Bound states of a waveguide link with two leads

· · · · · · A → · ·
· · · · · · B · · ·
· · · · C D E · · ·
· F · · · G · · H →
· I · · J K L M N ·
O P Q R S · T · · ·
· U · · · · · · · ·

A to U are unit squares. Each arrow continues its row or column to infinity. With hard walls, bound the eigenvalues λₙ of −∇² below the continuum.

Bounds are rounded outwards (lower ones down, upper ones up). Gaps and binding energies come from the printed numbers.

The leads are 1 wide, so the continuum's edge is π² = 9.869604. Hersch's method gives each shared border its own number p, and adds p∫ψ² over that border to the energy on one side and −p∫ψ² on the other, which changes nothing in total. Each piece then separates into intervals with these Robin coefficients at their ends (∞ at walls), and λ₁ is at least the lowest piece's level. The table gives each interval's two coefficients and its ground state, with rounded constants and coordinates measured within the piece, and adds up the exact levels, each rounded down.

piece | x ends: ground state | y ends: ground state | level ≥
A | (∞, 2.02): sin(2.29x) | (−0.8, ∞): sin(0.759(1−y)) | 5.25 + 0.57 = 5.82
B | (∞, ∞): sin(πx) | (−2, 0.8): cosh(2.03(1−y) + 0.42) | 9.86 − 4.13 = 5.73
C | (∞, −2.1): sinh(2.03x) | (∞, ∞): sin(πy) | −4.12 + 9.86 = 5.74
D | (2.1, 0.8): cos(1.46x − 0.96) | (0.7, ∞): sin(1.92(1−y)) | 2.13 + 3.68 = 5.81
E | (−0.8, ∞): sin(0.759(1−x)) | (∞, 2): sin(2.29y) | 0.57 + 5.23 = 5.80
F | (∞, ∞): sin(πx) | (−2.1, ∞): sinh(2.03(1−y)) | 9.86 − 4.12 = 5.74
G | (∞, ∞): sin(πx) | (−1.9, −0.7): cosh(2.04(1−y) − 0.36) | 9.86 − 4.15 = 5.71
H | (∞, 2.02): sin(2.29x) | (−0.8, ∞): sin(0.759(1−y)) | 5.25 + 0.57 = 5.82
I | (∞, ∞): sin(πx) | (−2, 2.1): sinh(2.00(1−y) + 1.8) | 9.86 − 4.00 = 5.86
J | (∞, −0.2): sin(1.43x) | (0.8, ∞): sin(1.96(1−y)) | 2.05 + 3.83 = 5.88
K | (0.2, 0.4): cos(0.750x − 0.26) | (∞, 1.9): sin(2.27y) | 0.56 + 5.14 = 5.70
L | (−0.4, 1.9): sin(0.698(1−x) + 0.35) | (2.1, ∞): sin(2.31(1−y)) | 0.48 + 5.33 = 5.81
M | (−1.9, 0.2): cosh(1.96(1−x) + 0.10) | (∞, ∞): sin(πy) | −3.86 + 9.86 = 6.00
N | (−0.2, ∞): sin(1.43(1−x)) | (∞, 0.8): sin(1.96y) | 2.05 + 3.83 = 5.88
O | (∞, −2.1): sinh(2.03x) | (∞, ∞): sin(πy) | −4.12 + 9.86 = 5.74
P | (2.1, 1.6): cos(1.67x − 0.90) | (2.1, 2): cos(1.74y − 0.88) | 2.77 + 3.01 = 5.78
Q | (−1.6, −1.5): cosh(2.02(1−x) − 0.95) | (∞, ∞): sin(πy) | −4.10 + 9.86 = 5.76
R | (1.5, −2): cosh(2.01x + 0.96) | (∞, ∞): sin(πy) | −4.05 + 9.86 = 5.81
S | (2, ∞): sin(2.29(1−x)) | (∞, −0.8): sin(0.759y) | 5.23 + 0.57 = 5.80
T | (∞, ∞): sin(πx) | (∞, −2.1): sinh(2.03y) | 9.86 − 4.12 = 5.74
U | (∞, ∞): sin(πx) | (∞, −2.1): sinh(2.03y) | 9.86 − 4.12 = 5.74

The leads at A and H, with p = −2.02, have π² − 2.02² ≥ 5.78. So λ₁ ≥ 5.70.

Cutting off a lead 1.5 widths down with a Robin wall of coefficient κ leaves a tail that costs at least its threshold minus κ². So λₙ is at least the smaller of that and the cut region's n-th level, which finite elements bound by Lehmann–Goerisch. The same functions, with tails that decay at the rate κ, give upper bounds. Binding is the edge minus the upper bound.

n | κ | lower | upper | binding/edge | gap/binding
1 | 1.816 | 6.56956 | 6.56987 | 33.4% | 0.0094%
2 | 1.681 | 7.04035 | 7.04097 | 28.7% | 0.022%
3 | 1.453 | 7.75693 | 7.75707 | 21.4% | 0.0066%
4 | 1.216 | 8.38881 | 8.38897 | 15.0% | 0.011%
5 | 1.071 | 8.72141 | 8.72161 | 11.6% | 0.017%
6 | 0.8238 | 9.19055 | 9.19073 | 6.88% | 0.027%
7 | 0.1525 | 9.84581 | 9.84626 | 0.24% | 1.9%

Neumann cuts at the arrows' tails leave level 8 at or above 10.98, so exactly seven levels lie below the edge. The maps give the trial probabilities in percent (uncertified), with the sign of ψ, or ± where both signs matter.

n = 1, with under 1% in the leads:
 ·  ·  ·  ·  ·  · <1  ·  ·
 ·  ·  ·  ·  ·  · <1  ·  ·
 ·  ·  ·  · <1 <1 <1  ·  ·
 · <1  ·  ·  · <1  ·  · <1
 ·  9  ·  · <1 <1 <1 <1 <1
 7 68  9 <1 <1  · <1  ·  ·
 ·  7  ·  ·  ·  ·  ·  ·  ·

n = 2, with under 1% in the leads:
  ·   ·   ·   ·   ·   ·  <1   ·   ·
  ·   ·   ·   ·   ·   ·  <1   ·   ·
  ·   ·   ·   ·  +1  +6  +1   ·   ·
  ·  <1   ·   ·   · +11   ·   ·  <1
  ·  <1   ·   · +10 +37 +24  +3  <1
 <1  <1  <1  <1  +3   ·  +4   ·   ·
  ·  <1   ·   ·   ·   ·   ·   ·   ·

n = 3, with under 1% in the leads:
  ·   ·   ·   ·   ·   ·  +1   ·   ·
  ·   ·   ·   ·   ·   ·  +5   ·   ·
  ·   ·   ·   ·  +5 +48 +20   ·   ·
  ·  <1   ·   ·   ·  +8   ·   ·  <1
  ·  <1   ·   ·  −1  −3  −7  −1  <1
 <1  <1  <1  <1  <1   ·  −1   ·   ·
  ·  <1   ·   ·   ·   ·   ·   ·   ·

n = 4, with 5% in the leads:
  ·   ·   ·   ·   ·   ·  <1   ·   ·
  ·   ·   ·   ·   ·   ·  <1   ·   ·
  ·   ·   ·   ·  <1  +1  <1   ·   ·
  ·  <1   ·   ·   ·  −1   ·   · +18
  ·  <1   ·   · −12  −5 +11 +12 +20
 <1  <1  <1  −3 −10   ·  +2   ·   ·
  ·  <1   ·   ·   ·   ·   ·   ·   ·

n = 5, with 8% in the leads:
  ·   ·   ·   ·   ·   ·  <1   ·   ·
  ·   ·   ·   ·   ·   ·  <1   ·   ·
  ·   ·   ·   ·  <1  <1  <1   ·   ·
  ·  <1   ·   ·   ·  <1   ·   · +21
  ·  <1   ·   · +12  ±2 −14  ±2 +17
 <1  <1  <1  +5 +15   ·  −4   ·   ·
  ·  <1   ·   ·   ·   ·   ·   ·   ·

n = 6, with 27% in the leads:
  ·   ·   ·   ·   ·   · +43   ·   ·
  ·   ·   ·   ·   ·   · +20   ·   ·
  ·   ·   ·   ·  −1  −4  +2   ·   ·
  ·  <1   ·   ·   ·  −2   ·   ·  <1
  ·  <1   ·   ·  <1  <1  <1  <1  <1
 <1  <1  <1  <1  +1   ·  <1   ·   ·
  ·  <1   ·   ·   ·   ·   ·   ·   ·

n = 7, with 15% in the leads:
  ·   ·   ·   ·   ·   ·  −1   ·   ·
  ·   ·   ·   ·   ·   ·  ±1   ·   ·
  ·   ·   ·   ·  <1  +1  +2   ·   ·
  ·  <1   ·   ·   ·  −7   ·   ·  −2
  ·  <1   ·   ·  ±2 −16 +10  +6  <1
 <1  <1  +3 +14 +17   ·  +3   ·   ·
  ·  <1   ·   ·   ·   ·   ·   ·   ·